Frustration among ten commuting Pauli strings on six qubits

Each site has a spin ½ with Pauli matrices X, Y, Z, and a string is a product of these. Using the relations among its commuting terms, find the lowest eigenvalue E₀ of
  (a) H = −4X₁Y₂ − 2Z₃Z₅ − 5Z₃X₆ − 5Z₄Z₅ + 4Z₅X₆ + 2Z₁Z₂Z₃ − 5Y₁X₂Z₃ − 4Y₁X₂Z₄ − 5Z₁Z₂Z₅ + 4X₁Y₂Z₄X₆
  (b) H = −2Z₃X₅ + 2Z₃Z₆ − 2Y₄Z₆ − X₅Z₆ − 2Z₁Z₂Z₃ − 2Z₁Z₂Y₄ − 2Y₁X₂Y₄ − Y₁X₂X₅ − Z₁Z₂Z₆ − Y₁X₂Z₆
  (c) H = −X₁X₂ − X₃Z₄ + X₃X₅ − X₃Z₆ − Z₄X₅ − X₅Z₆ + Y₁Y₂X₃ − Z₁Z₂Z₄ + Z₁Z₂Z₆ + Y₁Y₂Z₆
  (d) H = −5Y₁X₂ − 2X₃Z₄ + 3X₃Y₅ − 3X₃X₆ − 5Z₄Y₅ + 5Z₄X₆ − 2Z₁Z₂X₃ + 3Z₁Z₂Z₄ + 5X₁Y₂Z₄ − 4Z₁Z₂Y₅

(a) Give each string the sign that H favours: g₁ = X₁Y₂, g₂ = Z₃Z₅, g₃ = Z₃X₆, g₄ = Z₄Z₅, g₅ = −Z₅X₆, g₆ = −Z₁Z₂Z₃, g₇ = Y₁X₂Z₃, g₈ = Y₁X₂Z₄, g₉ = Z₁Z₂Z₅, g₁₀ = −X₁Y₂Z₄X₆. With the projectors uₖ = (1 − gₖ)/2,
  H = −40 + 8u₁ + 4u₂ + 10u₃ + 10u₄ + 8u₅ + 4u₆ + 10u₇ + 8u₈ + 10u₉ + 8u₁₀.

Where a product is −1, at least one factor is −1. Among the frustrated products are
  g₁g₆g₇ = (−Y₁X₂Z₃)(Y₁X₂Z₃) = −1, so u₁ + u₆ + u₇ ≥ 1
  g₂g₃g₅ = (Z₅X₆)(−Z₅X₆) = −1, so u₂ + u₃ + u₅ ≥ 1
  g₁g₃g₇g₈g₁₀ = (X₁Y₂Z₃X₆)(Y₁X₂Z₃)(Y₁X₂Z₄)(−X₁Y₂Z₄X₆) = (Z₁Z₂X₆)(Y₁X₂Z₄)(−X₁Y₂Z₄X₆) = (X₁Y₂Z₄X₆)(−X₁Y₂Z₄X₆) = −1, so u₁ + u₃ + u₇ + u₈ + u₁₀ ≥ 1
  g₃g₄g₅g₇g₈ = (Z₃Z₄Z₅X₆)(−Z₅X₆)(Y₁X₂Z₃)(Y₁X₂Z₄) = (−Z₃Z₄)(Y₁X₂Z₃)(Y₁X₂Z₄) = (−Y₁X₂Z₄)(Y₁X₂Z₄) = −1, so u₃ + u₄ + u₅ + u₇ + u₈ ≥ 1
With weights 4, 4, 4 and 2 they add up to 8u₁ + 4u₂ + 10u₃ + 2u₄ + 6u₅ + 4u₆ + 10u₇ + 6u₈ + 4u₁₀ ≥ 14. No coefficient exceeds H's, so E₀ ≥ −40 + 14 = −26.

The strings g₁, g₂, g₃, g₄ and g₆ are independent, so some state has g₁ = g₂ = g₄ = 1, g₃ = g₆ = −1. In it
  g₅ = −g₂g₃ = 1
  g₇ = −g₁g₆ = 1
  g₈ = −g₁g₂g₄g₆ = 1
  g₉ = −g₂g₆ = 1
  g₁₀ = −g₁g₂g₃g₄ = 1
It pays for g₃ and g₆, and has energy −40 + 10 + 4 = −26. The bounds meet, so E₀ = −26.

(b) Let g₁ = Z₃X₅, g₂ = −Z₃Z₆, g₃ = Y₄Z₆, g₄ = X₅Z₆, g₅ = Z₁Z₂Z₃, g₆ = Z₁Z₂Y₄, g₇ = Y₁X₂Y₄, g₈ = Y₁X₂X₅, g₉ = Z₁Z₂Z₆, g₁₀ = Y₁X₂Z₆. Then
  H = −16 + 4u₁ + 4u₂ + 4u₃ + 2u₄ + 4u₅ + 4u₆ + 4u₇ + 2u₈ + 2u₉ + 2u₁₀.

Among the frustrated products are
  g₁g₂g₄ = (−X₅Z₆)(X₅Z₆) = −1, so u₁ + u₂ + u₄ ≥ 1
  g₂g₅g₉ = (−Z₁Z₂Z₆)(Z₁Z₂Z₆) = −1, so u₂ + u₅ + u₉ ≥ 1
With weights 2 and 2 they add up to 2u₁ + 4u₂ + 2u₄ + 2u₅ + 2u₉ ≥ 4, so E₀ ≥ −16 + 4 = −12.

The strings g₁, g₂, g₃, g₅ and g₇ are independent, so some state has g₁ = g₃ = g₅ = g₇ = 1, g₂ = −1. In it
  g₄ = −g₁g₂ = 1
  g₆ = −g₂g₃g₅ = 1
  g₈ = −g₁g₂g₃g₇ = 1
  g₉ = −g₂g₅ = 1
  g₁₀ = g₃g₇ = 1
It pays for g₂, and has energy −16 + 4 = −12. The bounds meet, so E₀ = −12.

(c) Let g₁ = X₁X₂, g₂ = X₃Z₄, g₃ = −X₃X₅, g₄ = X₃Z₆, g₅ = Z₄X₅, g₆ = X₅Z₆, g₇ = −Y₁Y₂X₃, g₈ = Z₁Z₂Z₄, g₉ = −Z₁Z₂Z₆, g₁₀ = −Y₁Y₂Z₆. Then
  H = −10 + 2u₁ + 2u₂ + 2u₃ + 2u₄ + 2u₅ + 2u₆ + 2u₇ + 2u₈ + 2u₉ + 2u₁₀.

Among the frustrated products are
  g₁g₉g₁₀ = (Y₁Y₂Z₆)(−Y₁Y₂Z₆) = −1, so u₁ + u₉ + u₁₀ ≥ 1
  g₂g₃g₅ = (−Z₄X₅)(Z₄X₅) = −1, so u₂ + u₃ + u₅ ≥ 1
With weights 2 and 2 they add up to 2u₁ + 2u₂ + 2u₃ + 2u₅ + 2u₉ + 2u₁₀ ≥ 4, so E₀ ≥ −10 + 4 = −6.

The strings g₁, g₂, g₃, g₄ and g₇ are independent, so some state has g₁ = g₂ = g₄ = g₇ = 1, g₃ = −1. In it
  g₅ = −g₂g₃ = 1
  g₆ = −g₃g₄ = 1
  g₈ = g₁g₂g₇ = 1
  g₉ = −g₁g₄g₇ = −1
  g₁₀ = g₄g₇ = 1
It pays for g₃ and g₉, and has energy −10 + 2 + 2 = −6. The bounds meet, so E₀ = −6.

(d) Let g₁ = Y₁X₂, g₂ = X₃Z₄, g₃ = −X₃Y₅, g₄ = X₃X₆, g₅ = Z₄Y₅, g₆ = −Z₄X₆, g₇ = Z₁Z₂X₃, g₈ = −Z₁Z₂Z₄, g₉ = −X₁Y₂Z₄, g₁₀ = Z₁Z₂Y₅. Then
  H = −37 + 10u₁ + 4u₂ + 6u₃ + 6u₄ + 10u₅ + 10u₆ + 4u₇ + 6u₈ + 10u₉ + 8u₁₀.

Among the frustrated products are
  g₂g₃g₅ = (−Z₄Y₅)(Z₄Y₅) = −1, so u₂ + u₃ + u₅ ≥ 1
  g₂g₄g₆ = (Z₄X₆)(−Z₄X₆) = −1, so u₂ + u₄ + u₆ ≥ 1
  g₃g₇g₁₀ = (−Z₁Z₂Y₅)(Z₁Z₂Y₅) = −1, so u₃ + u₇ + u₁₀ ≥ 1
  g₅g₈g₁₀ = (−Z₁Z₂Y₅)(Z₁Z₂Y₅) = −1, so u₅ + u₈ + u₁₀ ≥ 1
With weights 2, 2, 4 and 4 they add up to 4u₂ + 6u₃ + 2u₄ + 6u₅ + 2u₆ + 4u₇ + 4u₈ + 8u₁₀ ≥ 12, so E₀ ≥ −37 + 12 = −25.

The strings g₁, g₂, g₃, g₄ and g₇ are independent, so some state has g₁ = g₃ = g₄ = g₇ = 1, g₂ = −1. In it
  g₅ = −g₂g₃ = 1
  g₆ = −g₂g₄ = 1
  g₈ = −g₂g₇ = 1
  g₉ = −g₁g₂g₇ = 1
  g₁₀ = −g₃g₇ = −1
It pays for g₂ and g₁₀, and has energy −37 + 4 + 8 = −25. The bounds meet, so E₀ = −25.